Combining N-representability conditions on a budget: 9 electrons in 7 orbitals of CH₃S···H···H with H1 1.37 Å from S and 1.48 Å from H7

The reacting complex CH₃S···H···H, with H1 1.37 Å from S and 1.48 Å from H7, in a straight line. Bond lengths in Å: S–C 1.82. We keep 9 electrons in 7 atom-centred combinations of ROHF/cc-pVDZ orbitals of the doublet, and freeze the other 18. They are 1 = s(H1), 2 = sp(S→H1), 3 = sp(S→C), 4 = sp(C→S), 5 = sp(S), 6 = p(S), 7 = s(H7).

H = Σ h_pq E_pq + ½ Σ (pq|rs)(E_pq E_rs − δ_qr E_ps), where E_pq = a_p†a_q + b_p†b_q, and a and b annihilate up and down electrons. Our bounds are for this finite model, defined by these rounded integrals, with h_pq = h_qp, (pq|rs) = (qp|rs) = (rs|pq) and all others zero. Repulsion integrals under 5 were replaced by their mean field. All energies are in millihartree.
h11 = −3088, h22 = −3646, h33 = −3609, h44 = −2813, h55 = −3662, h66 = −3352, h77 = −2044, h12 = −358, h13 = −50, h14 = −11, h15 = −69, h17 = −93, h23 = −146, h24 = −45, h25 = −234, h27 = 41, h34 = −396, h35 = −201, h37 = 10, h45 = −86, h47 = −6, h57 = 16
(11|11) = 812, (11|22) = 433, (11|33) = 327, (11|44) = 240, (11|55) = 292, (11|66) = 320, (11|77) = 340, (22|22) = 595, (22|33) = 489, (22|44) = 308, (22|55) = 463, (22|66) = 456, (22|77) = 204, (33|33) = 587, (33|44) = 411, (33|55) = 458, (33|66) = 451, (33|77) = 177, (44|44) = 740, (44|55) = 276, (44|66) = 302, (44|77) = 154, (55|55) = 576, (55|66) = 455, (55|77) = 163, (66|66) = 466, (66|77) = 177, (77|77) = 659
(12|12) = 16, (15|15) = 8, (17|17) = 7, (23|23) = 50, (25|25) = 60, (26|26) = 42, (34|34) = 17, (35|35) = 58, (36|36) = 40, (45|45) = 5, (56|56) = 82
(11|12) = 30, (11|13) = −5, (11|15) = −43, (11|17) = −14, (11|23) = 27, (11|25) = 54, (11|27) = −9, (11|35) = −10, (22|12) = 24, (22|17) = −12, (22|23) = 27, (22|25) = 59, (22|27) = −8, (22|34) = 7, (22|45) = 6, (33|15) = 5, (33|17) = −6, (33|23) = 28, (33|25) = 6, (33|34) = 34, (33|35) = 57, (44|14) = −5, (44|23) = 25, (44|24) = −5, (44|25) = −9, (44|34) = 21, (44|35) = 50, (44|45) = −33, (55|12) = −15, (55|13) = 6, (55|15) = 18, (55|17) = −5, (55|23) = −30, (55|25) = −11, (55|35) = −12, (55|45) = 16, (66|17) = −5, (66|23) = 10, (66|25) = 23, (66|34) = 9, (66|35) = 21, (77|15) = −18, (77|23) = 8, (77|25) = 19, (77|27) = 14, (77|35) = −5
(12|23) = 8, (12|25) = 15, (12|35) = −6, (13|25) = −5, (15|23) = −7, (15|25) = −14, (15|35) = 5, (23|25) = 8, (23|34) = 8, (23|35) = 8, (23|45) = −6, (25|34) = −5, (25|35) = −28, (26|36) = 12, (26|56) = 27, (34|35) = 14, (35|45) = −10, (36|56) = 26

What is the best lower bound on the energy E of the lowest doublet that we can find, if the conditions that we add to P, Q and G may cost 1500 in all? The variational 2-RDM (two-electron reduced density matrix) lower bound, or bootstrap, is a semidefinite program. Its unknowns are the one- and two-body moments (expectation values), and it minimizes ⟨H⟩ under conditions that the true state meets. The moments that it finds, the minimizer, need not be those of any state. They can be taken real, and averaged over spin rotations and the changes of orbitals' signs that leave H unchanged. For an open shell, averaging over rotations makes the program smaller but the bound weaker. We start with the sum rules ⟨N⟩ = 9, ⟨E_pq N⟩ = 9⟨E_pq⟩ and ⟨S²⟩ = ¾, and with ⟨O†O⟩ ≥ 0 for every O that removes two electrons (the P condition), adds two (Q) or moves one (G).

For orbital 1, say, α1 = a1†a1, β1 = b1†b1, α1′ = 1 − α1, S1 is its spin, and z1 and s1 project on zero and single occupation. A configuration lists the number of electrons in each orbital. The upper bound comes from a trial state, here the lowest doublet eigenvector, at −18107.234. Its main configurations, with their weights rounded down, are 1111221 33.6%, 0211221 12.8%, 1120221 11.6%, 1102221 10.9%, 2011221 9.4%, 0202221 4.5%. Numbers are computed in floating point unless they are called proved. Proved bounds are rounded outwards. Unproved energies and gains can be off by 1 in their last digit, as we round them so that they add up. Working uses the printed numbers, an expectation value given without working uses the unrounded moments, and a 0 may be a small number rounded.

P, Q and G give −18111.314, which leaves a gap of 4.080. We show a few of the moments, rounded, in units of 10⁻⁴. We mostly pick ones that differ a lot from the trial state's, or that a test below depends on.
moment | meaning | trial state | minimizer
S1·S7 | spin correlation of s(H1) and s(H7) | −500 | −721
S2·S3 | spin correlation of sp(S→H1) and sp(S→C) | 93 | 153
S2·S7 | spin correlation of sp(S→H1) and s(H7) | 441 | 534
S3·S4 | spin correlation of sp(S→C) and sp(C→S) | −4449 | −4480
S4·S7 | spin correlation of sp(C→S) and s(H7) | −13 | 89
E25 | an electron from sp(S) to sp(S→H1) | 15 | 39
E71 | an electron from s(H1) to s(H7) | 2365 | 2522
Against the trial state, the minimizer changes the terms of H that move no electrons by −0.86. Among the others, it saves most on moving an electron from s(H1) to s(H7) (−4.32).

Erdahl's T1 condition is ⟨O†O + OO†⟩ ≥ 0 for any sum O of products of three annihilators. The three-body terms cancel. T2 is like T1, but for products of a creator followed by two annihilators. The negative eigenvalues of the whole T1 matrix, over spin orbitals, add up to −812 in those units, with most weight on products of the orbitals 127 (17%), 347 (14%), 234 (4%) and 125 (4%). Those of T2 add up to −3643, led by 7†34 (4%), 7†12 (3%), 1†17 (3%) and 2†27 (3%).

To find the numbered tests, we scan thousands of simple inequalities at the minimizer, and pick a few that it breaks, favouring short ones with a large estimated gain.

(1) X = β3 + β4 + α7 − α3 − α4 takes integer values, so X(X − 1) ≥ 0.
⟨½X(X − 1)⟩ = ⟨α3 + α4 − α3β3 + α3α4 − β3α4 − α3β4 + β3β4 − α3α7 + β3α7 − α4β4 − α4α7 + β4α7⟩ = 5061 + 4956 − 2067 + 29 − 3015 − 3015 + 29 − 2521 + 2514 − 1949 − 2468 + 2409 = −37, which is impossible. The trial state gives 28.9.

(2) Let T = S3 + S4, the spin of sp(S→C) and sp(C→S), and R = S − T. They must couple to spin ½, so T·S = ½(S² + T² − R²) is 0 if T² = 0, and otherwise has these ranges: T² = ¾, −¼ to ¾; T² = 2, −½ to 1. So T² − T·S ≥ 0.
⟨T·R⟩ = ⟨S1·S3 + S2·S3 + S3·S5 + S3·S6 + S3·S7 + S1·S4 + S2·S4 + S4·S5 + S4·S6 + S4·S7⟩ = −122 + 153 + 7 + 0 + 10 + 99 + (−152) + (−15) + 0 + 89 = 69
With T·S = T² + T·R, ⟨T² − T·S⟩ = ⟨−T·R⟩ = −69, which is impossible. The trial state gives 39. Mixing in 69/108 ≈ 64% of the trial state would repair it, so alone it can close at most that much of the gap.

(3) This tests the spins and occupations of sp(S→C), sp(C→S) and s(H7) with the T2 operators u = a7†a3a4, v = b7†a3b4 and w = b7†b3a4, writing (u,v) for ⟨u†v + vu†⟩.
(u,u) = ⟨α3α4α7′ + α3′α4′α7⟩ = ⟨α7 + α3α4 − α3α7 − α4α7⟩ = 4947 + 29 − 2521 − 2468 = −13, which is already impossible
(v,v) = ⟨α3β4β7′ + α3′β4′β7⟩ = ⟨β7 + α3β4 − α3β7 − β4β7⟩ = 4947 + 3015 − 2514 − 2468 = 2980
(w,w) = ⟨β3α4β7′ + β3′α4′β7⟩ = ⟨β7 + β3α4 − β3β7 − α4β7⟩ = 4947 + 3015 − 2521 − 2409 = 3032
(u,v) = ⟨a4†b7†b4a7⟩ = −59
(u,w) = ⟨a3†b7†b3a7⟩ = −7
(v,w) = ⟨−a3†b4†b3a4⟩ = −2986
For O = 2u + v + w, (O,O) = 4(−13) + 2980 + 3032 + 4(−59) + 4(−7) + 2(−2986) = −276, which is impossible. The trial state gives 108.

Braces limit O to some orbitals. Three sets in braces give the orbitals for each of O's three factors. Doublet or quartet limits O to that spin. We can ask that a few orbitals have a positive reduced density matrix, with only the electron numbers and spins that the other orbitals can complete. Its higher moments are new unknowns, shared with any other condition on those orbitals.
A condition's cost is its number of Lagrange multipliers: one for an equation or inequality, and r(r + 1)/2 for each spin block with r rows, which makes 3724 for P, Q and G. Its least eigenvalue is that of its matrix at the current minimizer, in the moments' units, with a row for each distinct product of operators. Its gain is the rise in the bound when we add it and solve again. A density matrix has a row for each allowed state. Higher moments are chosen to make the least eigenvalue as large as possible, even where kept conditions share them.
These are the candidates, each tried on its own. Some come from the tests. The others are of types drawn at random, with any orbitals picked from many choices for a large estimated gain, at this minimizer or at the one with another candidate added.
condition | cost | least eigenvalue | gain
(a) (2) alone | 1 | – | 0.190
(b) density matrix of {2,3,4} | 104 | −1.5 | 0.289
(c) (3) for every choice of orbitals | 105 | – | 0.213
(d) quartet T2 on {1,2,3,4} | 300 | −10 | 0.184
(e) T1 on {4,7}{1,2,5}{2,5,7} | 370 | −29 | 0.903
(f) T2 on {1,2,7} | 423 | −59 | 0.559
(g) T2 on {1,2,3,4}†{3,4}{4,7} | 484 | −62 | 0.329
(h) doublet T1 on {1,4}{1,3,4,7}{2,3,5,7} | 820 | −65 | 0.943

Do the gains add? We try some pairs.
conditions | cost | sum of their gains | gain together
(a) and (b) | 105 | 0.479 | 0.416
(a) and (g) | 485 | 0.519 | 0.329
(a) and (h) | 821 | 1.133 | 0.945
(b) and (f) | 527 | 0.848 | 0.811
(b) and (g) | 588 | 0.618 | 0.512
(c) and (d) | 405 | 0.397 | 0.364
(c) and (g) | 589 | 0.542 | 0.329
(c) and (h) | 925 | 1.156 | 0.943
(d) and (f) | 723 | 0.743 | 0.751
(d) and (g) | 784 | 0.513 | 0.436
(e) and (h) | 1190 | 1.846 | 1.240
(f) and (h) | 1243 | 1.502 | 1.054
Of these pairs, (e) and (h) overlap most, by 0.606. (d) and (f) help each other most, by 0.008.

These are all the combinations that fit the budget and leave no room for another candidate.
conditions | cost | sum of their gains | gain together
(a), (b), (c), (d), (e) and (f) | 1303 | 2.338 | 1.258
(a), (b), (c), (d), (e) and (g) | 1364 | 2.108 | 1.245
(a), (b), (c), (d), (f) and (g) | 1417 | 1.764 | 0.916
(a), (b), (c), (d) and (h) | 1330 | 1.819 | 1.054
(a), (b), (c), (e), (f) and (g) | 1487 | 2.483 | 1.246
(a), (b), (c), (e) and (h) | 1400 | 2.538 | 1.362
(a), (b), (c), (f) and (h) | 1453 | 2.194 | 1.171
(a), (b), (g) and (h) | 1409 | 1.751 | 1.061
(a), (c), (g) and (h) | 1410 | 1.675 | 0.965
(a), (d), (e) and (h) | 1491 | 2.220 | 1.287
We keep (a), (b), (c), (e) and (h). Adding up the separate gains would have made the same choice.

The gap is now 2.718. What is still wrong with the minimizer?
moment | meaning | trial state | minimizer
z6 | p(S) empty | 5 | 17
S1·S7 | spin correlation of s(H1) and s(H7) | −500 | −601
S4·S7 | spin correlation of sp(C→S) and s(H7) | −13 | 41
S6·S7 | spin correlation of p(S) and s(H7) | 0 | 4
E71 | an electron from s(H1) to s(H7) | 2365 | 2455
Against the trial state, the minimizer changes the terms of H that move no electrons by −0.01. Among the others, it saves most on moving an electron from s(H1) to s(H7) (−2.49).

The negative eigenvalues of T1 add up to −293, led by 347 (10%), 112 (8%), 127 (6%) and 234 (5%). Those of T2 add up to −2110, led by 2†12 (3%), 2†34 (2%), 1†12 (2%) and 3†34 (2%).

(4) The spin of s(H7) can couple to p(S) only while that holds one electron, and S6·S7 is −¾ in a singlet and ¼ in a triplet. So S6·S7 ≤ ¼ s6.
⟨¼ s6 − S6·S7⟩ = ¼(0) − 4 = −4, which is impossible. The trial state gives 0.

T2′ extends T2 by letting each of its two squares add its own single annihilators, on any of the same orbitals, to O.
Leaving out each addition in turn would lose 0.000, 0.122, 0.000, 0.310 and 0.196. So (3) for every choice of orbitals, for one, could now be dropped. For comparison, P, Q and G would leave 1.630 with all of T1 at a cost of 6958, or 0.059 with all of T2′ at a cost of 74781.

For the member of the multiplet with Sz = S, which S₊ annihilates, instead of the average over rotations, P, Q and G alone would cost 10675 and leave an energy gap of 1.733.

For the conditions that we kept, the Lagrange multipliers write H as a constant plus terms with nonnegative expectation values (a sum-of-squares certificate, too long to print). Rounding them and the trial state, checking in exact arithmetic and rounding the result outwards proves −18109.953 ≤ E ≤ −18107.234.
Evaluating the certificate in the trial state shows where the remaining gap is, rounded so as to add up: 0.099 in P, 0.674 in Q, 1.181 in G, 0.106 in the density matrix of {2,3,4}, 0.317 in T1 on {4,7}{1,2,5}{2,5,7} and 0.341 in doublet T1 on {1,4}{1,3,4,7}{2,3,5,7}. The other conditions have under 0.001 each.